Extended Bose–Hubbard model on the sodalite net at fixed chemical potential: moment bootstrap

Each site of the infinite sodalite net (the corners and edges of space-filling truncated octahedra) holds any number of bosons, n = b†b. A site has 4 neighbours.
H = −Σ_⟨ij⟩ (b_i†b_j + h.c.) + ½ Σ_⟨ij⟩ n_i n_j + 2 Σ n_i(n_i − 1) − (3/2) Σ n_i.
Bound e, the lowest energy per site over all particle numbers.

Bounds and proved ranges are rounded outwards (lower ends down, upper ends up). Gaps come from the rounded bounds.

For a first lower bound, dropping (b_i − b_j)†(b_i − b_j) ≥ 0 and n_i n_j ≥ 0 from every bond leaves 2n(n − 1) − (11/2)n on each site. For n = 0, 1, 2, … this convex function starts 0, −11/2, −7, −9/2, 2, so e ≥ −7.

Trial states give the upper bounds −3.018 from a mean-field product with ⟨n⟩ = 1.06 and |⟨b⟩| = 0.99; −3.083 from a product of clusters of 4 sites.

The bootstrap works with the moments of a large periodic lattice's ground state, which stays a ground state when averaged over the space group, complex conjugation and the global phase. Let 1 be a neighbour of site 0, and average over the choices. Then
e = −(3/2)⟨n⟩ + 2⟨b†²b²⟩ − 4⟨b₀†b₁⟩ + ⟨n₀n₁⟩.
Minimizing this under constraints that the ground state obeys gives a lower bound. For any operators O, the matrix ⟨O†O′⟩ is positive (positivity), and ⟨[H, O]⟩ = 0 (stationarity). As no O can lower the energy, the matrix G(O, O′) = ½⟨O†[H, O′] + O′†[H, O]⟩ is positive too (stability). For example,
G(b, b) = (3/2)⟨n⟩ − 4⟨b†²b²⟩ + 4⟨b₀†b₁⟩ − 2⟨n₀n₁⟩
G(b†, b†) = −3/2 + (17/2)⟨n⟩ + 4⟨b†²b²⟩ − 4⟨b₀†b₁⟩ + 2⟨n₀n₁⟩
G(n, n) = 4⟨b₀†b₁⟩
G(b², b²) = −⟨b†²b²⟩ − 8⟨b†³b³⟩ + 8⟨b₀†²b₀b₁⟩ − 4⟨b₀†²b₁†b₀²b₁⟩
G(b†b², b†b²) = −(5/2)⟨b†²b²⟩ − (21/2)⟨b†³b³⟩ − 4⟨b†⁴b⁴⟩ + 8⟨b₀†²b₀b₁⟩ − 2⟨b₀†²b₁†b₀²b₁⟩ + 4⟨b₀†³b₀²b₁⟩ − 2⟨b₀†³b₁†b₀³b₁⟩
G(b†², b†²) = 2 + 60⟨n⟩ + 49⟨b†²b²⟩ + 8⟨b†³b³⟩ − 16⟨b₀†b₁⟩ + 16⟨n₀n₁⟩ − 8⟨b₀†²b₀b₁⟩ + 4⟨b₀†²b₁†b₀²b₁⟩
G(b, b†b²) = −(5/2)⟨b†²b²⟩ − 4⟨b†³b³⟩ + 4⟨b₀†²b₀b₁⟩ − 2⟨b₀†²b₁†b₀²b₁⟩

The first rung is positivity for the operators 1, b₀², b₀³, and b, b† and n on site 0 and its 4 neighbours. Later rungs add stationarity and stability, which grow with the moments in use, and these groups of operators with their adjoints (not counting any that the first rung has):
hops (8 operators): b_i†b_j, n_j on bonds at site 0
far (20 operators): b within two steps
two-step (32 operators): b_i†b_k for two-step paths that contain site 0
cubics (42 operators): b_i, n_i b_i, n_i b_j, b_i†b_j² on the hops' bonds
pairs (17 operators): b_i², b_i b_j there
quartics (25 operators): b_i†²b_i², b_i†²b_i b_j, n_i n_j there
integers: ⟨O†(n₀ − m)(n₀ − m − 1)O′⟩ is positive, for m = 0…3 and O of degree 2 or less
Each dual certificate is checked in interval arithmetic. Its residual is controlled by a priori bounds ⟨b†ᵏbᵏ⟩ ≤ 2.4, 3.3, 4.3, 6.9, … for k = 1, 2, …, which follow from G(bᵏ, bᵏ) ≥ 0.

Each row keeps the earlier constraints. Where there was a choice, the first column shows the gap that each candidate would leave, and the best was taken. Gaps to −3.083 are relative to the size of the best trial state's hopping energy, which is 3.95.
gap if added | added | moments | largest matrix | e ≥ | gap | seconds (other candidates excluded)
– | first rung | 9 | 6 | −4.688 | 41% | 0.03
– | stationarity and stability | 23 | 6 | −4.688 | 41% | 0.03
hops 11%, far 41%, two-step 19%, cubics 17%, pairs 41%, quartics 36%, integers 37% | hops | 69 | 14 | −3.530 | 11% | 0.05
far 11%, two-step 8.3%, cubics 8.7%, pairs 9.7%, quartics 8.6%, integers 11% | two-step | 108 | 46 | −3.411 | 8.3% | 0.1
far 7.8%, cubics 6.9%, pairs 6.6%, quartics 5.9%, integers 8.3% | quartics | 227 | 71 | −3.317 | 5.9% | 0.2
far 5.5%, cubics 5.4%, pairs 5.7%, integers 5.9% | cubics | 477 | 71 | −3.296 | 5.4% | 0.9
far 4.5%, pairs 5.3%, integers 5.4% | far | 709 | 71 | −3.259 | 4.5% | 2
pairs 4.4%, integers 4.4% | pairs | 709 | 71 | −3.258 | 4.4% | 2
– | integers | 719 | 71 | −3.257 | 4.4% | 2
The last rung has 48 stationarity equations. Its gap is 6.6% without stability, 5.9% without two-step, 5.3% without far, 5.3% without cubics, 5.1% without hops, 4.9% without quartics, 4.5% without stationarity and still 4.4% without pairs or without integers.

Some optimal moments of the first and last rungs follow. They are uncertified, and quantities at an optimum use their unrounded values. Extremizing a moment on the last rung, with the energy held below the best trial state's, proves a range for it. A dash marks a first-rung moment that isn't in e.
moment | first rung | last rung | proved range
⟨n⟩ | 1.25 | 1.10 | 0.98 to 1.18
⟨b†²b²⟩ | 0.31 | 0.68 | 0.50 to 0.82
⟨b₀†b₁⟩ | 1.25 | 1.02 | 0.87 to 1.08
⟨n₀n₁⟩ | 1.56 | 1.09 | 0.85 to 1.26
⟨b†³b³⟩ | – | 0.24 | 0.11 to 0.33
At the last optimum, G(b, b†b²)² ≤ G(b, b) G(b†b², b†b²) reads 0.581² ≤ 0.796 × 1.98. The bounds leave open whether the density is exactly 1. In all, −3.257 ≤ e ≤ −3.083. Fitted to the last rung's moments, the operator A ≈ b₀ + 0.39n₀b₀ − 0.4 Σ_j b_j + 0.032n₀ Σ_j b_j + 0.047 Σ_j n_j b_j has ⟨A†A⟩ = 0.0027 before rounding, against 1.1 for its first term alone, so its square is a nearly tight constraint.

With stationarity, stability, hops, two-step and quartics added, at other chemical potentials:
coefficient of Σ n | e ≥ | trial state's e | ⟨n⟩
1/2 | −1.48 | −1.29 | 0.48 to 0.86
−1/2 | −2.31 | −2.09 | 0.66 to 1.04
−5/2 | −4.51 | −4.24 | 1.02 to 1.39
−7/2 | −5.87 | −5.58 | 1.20 to 1.57